Quantum bond vibrations in an acyclic C₁₃H₁₅⁻ skeleton

In a Su–Schrieffer–Heeger model without Coulomb terms, 14 π electrons in all, each of spin ½, move on 13 carbon atoms, bonded along 1–2–3–4–5–6–7–8–9–10, 4–13, 7–12, 8–11. The one-electron matrix h has −t on each of the 12 bonds, and each t is the coordinate of its own untruncated oscillator, with the potential (t − 1)²/κ and the quantum ω. In units of an unstrained bond's hopping, κ = 0.6 and ω = 0.1. Enclose the ground energy E, counted from the free oscillators' zero-point energy.

Bounds are rounded outwards (lower ones down, upper ones up), and both terms of a bond's energy are rounded so as to lower it. The tables' gaps come from the printed numbers.

At t = 1, det(x + h) = x(x¹² − 12x¹⁰ + 52x⁸ − 100x⁶ + 86x⁴ − 29x² + 3). The occupied Hückel levels are −2.149, −1.912, −1.376, −1.114, −0.638, −0.431, 0, which give −15.240. A Lewis structure that doubles 2–3, 4–13, 5–6, 7–12, 8–11, 9–10, at t = 1.6, gives E ≤ −6·2.6 = −15.6.

At any geometry the electrons' energy is at least −tr|X| + μ, with X = h − μ, and tr|X| ≤ tr(A + XA⁻¹X)/2 for every matrix A > 0. That is quadratic in the t's, so H lies above a set of softened harmonic oscillators. For μ = 0 and a diagonal A, each atom adds −A/2. A bond gains −ct², with c the mean of 1/A on its two atoms, and its ground energy is −c/(1 − κc) + (ω/2)(√(1 − κc) − 1).
A = 2, as in McClelland's bound, gives E ≥ −13·1 − 12(0.7143 + 0.0082) = −21.67. Better, take A = 1.5 on the five atoms with one bond, 2 on the five atoms with two bonds and 2.4 on the three atoms with three bonds:
two bonds of type 1–2: c = 7/12, 1 − κc = 13/20, energy −0.8975 − 0.0097
three bonds of type 1–3: c = 13/24, 1 − κc = 27/40, energy −0.8025 − 0.009
two bonds of type 2–2: c = 1/2, 1 − κc = 7/10, energy −0.7143 − 0.0082
four bonds of type 2–3: c = 11/24, 1 − κc = 29/40, energy −0.6322 − 0.0075
one bond of type 3–3: c = 5/12, 1 − κc = 3/4, energy −0.5556 − 0.0067
So E ≥ −(5·1.5 + 5·2 + 3·2.4)/2 − 2·0.9072 − 3·0.8115 − 2·0.7225 − 4·0.6397 − 1·0.5623 = −21.165.

From above, relaxing the bonds to t = 1 + κp, with p the bond order, moves the levels to −2.87, −2.57, −1.97, −1.62, −1.07, −0.77, 0, at an elastic cost of 3.275. From the unrounded levels, that determinant gives E ≤ −18.458, and mixing in states with one phonon and one electron–hole pair gives E ≤ −18.489 (30 ms). The unrounded levels' HOMO–LUMO gap goes from 0.431 to 0.769. The tables give upper minus lower bound relative to the upper bound's gain over Hückel, here 3.249. The choice A = |X|, with μ at the Fermi level, makes the inequality exact at one geometry. At the relaxed one its diagonal is 1.31, 1.95, 1.59, 2.21, 1.76, 1.78, 2.15, 2.14, 1.88, 1.46, 1.35, 1.32, 1.21. The first two rows are worked above, and each later bound is a separate certificate with a full matrix A.
A | E ≥ | gap
a number | −21.67 | 98%
by number of bonds | −21.165 | 82%
|X| with every t ≈ 1.38 | −19.709 | 38%
|X| at the relaxed geometry | −18.644 | 4.8%
optimized (30 ms) | −18.637 | 4.6%

At the relaxed geometry the comparison potential touches the true one and is convex, so for classical nuclei that geometry is the global minimum (to 10⁻⁶ in energy). The optimized A leaves frequencies of 0.49, 0.53, 0.60, 0.65, 0.67, 0.72, 0.73, 0.79, 0.82, 0.83, 0.85, 0.86 times ω. Against the determinant it loses 0.179, 3.1% of that in the potential's minimum and 96.9% in zero-point energy, while the phonon admixture gains 0.031. Uncertified:
bonds | Hückel p | relaxed t | mean t in the lower bound
1–2 | 0.78 | 1.48 | 1.48
2–3 | 0.59 | 1.34 | 1.34
3–4 | 0.52 | 1.31 | 1.31
4–5 | 0.42 | 1.21 | 1.22
4–13 | 0.71 | 1.45 | 1.45
5–6 | 0.82 | 1.52 | 1.51
6–7 | 0.44 | 1.22 | 1.23
7–8 | 0.37 | 1.19 | 1.19
7–12 | 0.81 | 1.52 | 1.51
8–9 | 0.41 | 1.21 | 1.21
8–11 | 0.83 | 1.53 | 1.52
9–10 | 0.91 | 1.56 | 1.56

one change | range of relaxed t | E ≥, relaxed A | E ≥, optimized A | E ≤ | gap
ω = 0.03 | as above | −18.514 | −18.513 | −18.467 | 1.4%
ω = 0.3 | as above | −19.013 | −18.968 | −18.544 | 13%
ω = 0.5 | as above | −19.383 | −19.276 | −18.591 | 20%
ω = 1 | as above | −20.308 | −19.985 | −18.684 | 38%
κ = 0.1 | 1.04 to 1.09 | −15.806 | −15.805 | −15.774 | 5.8%
κ = 0.2 | 1.07 to 1.18 | −16.371 | −16.370 | −16.312 | 5.4%
κ = 0.3 | 1.10 to 1.28 | −16.938 | −16.935 | −16.852 | 5.1%
κ = 1.2 | 1.33 to 2.15 | unstable | −22.081 | −21.825 | 3.9%
κ = 1.5 | 1.39 to 2.44 | unstable | −23.830 | −23.518 | 3.8%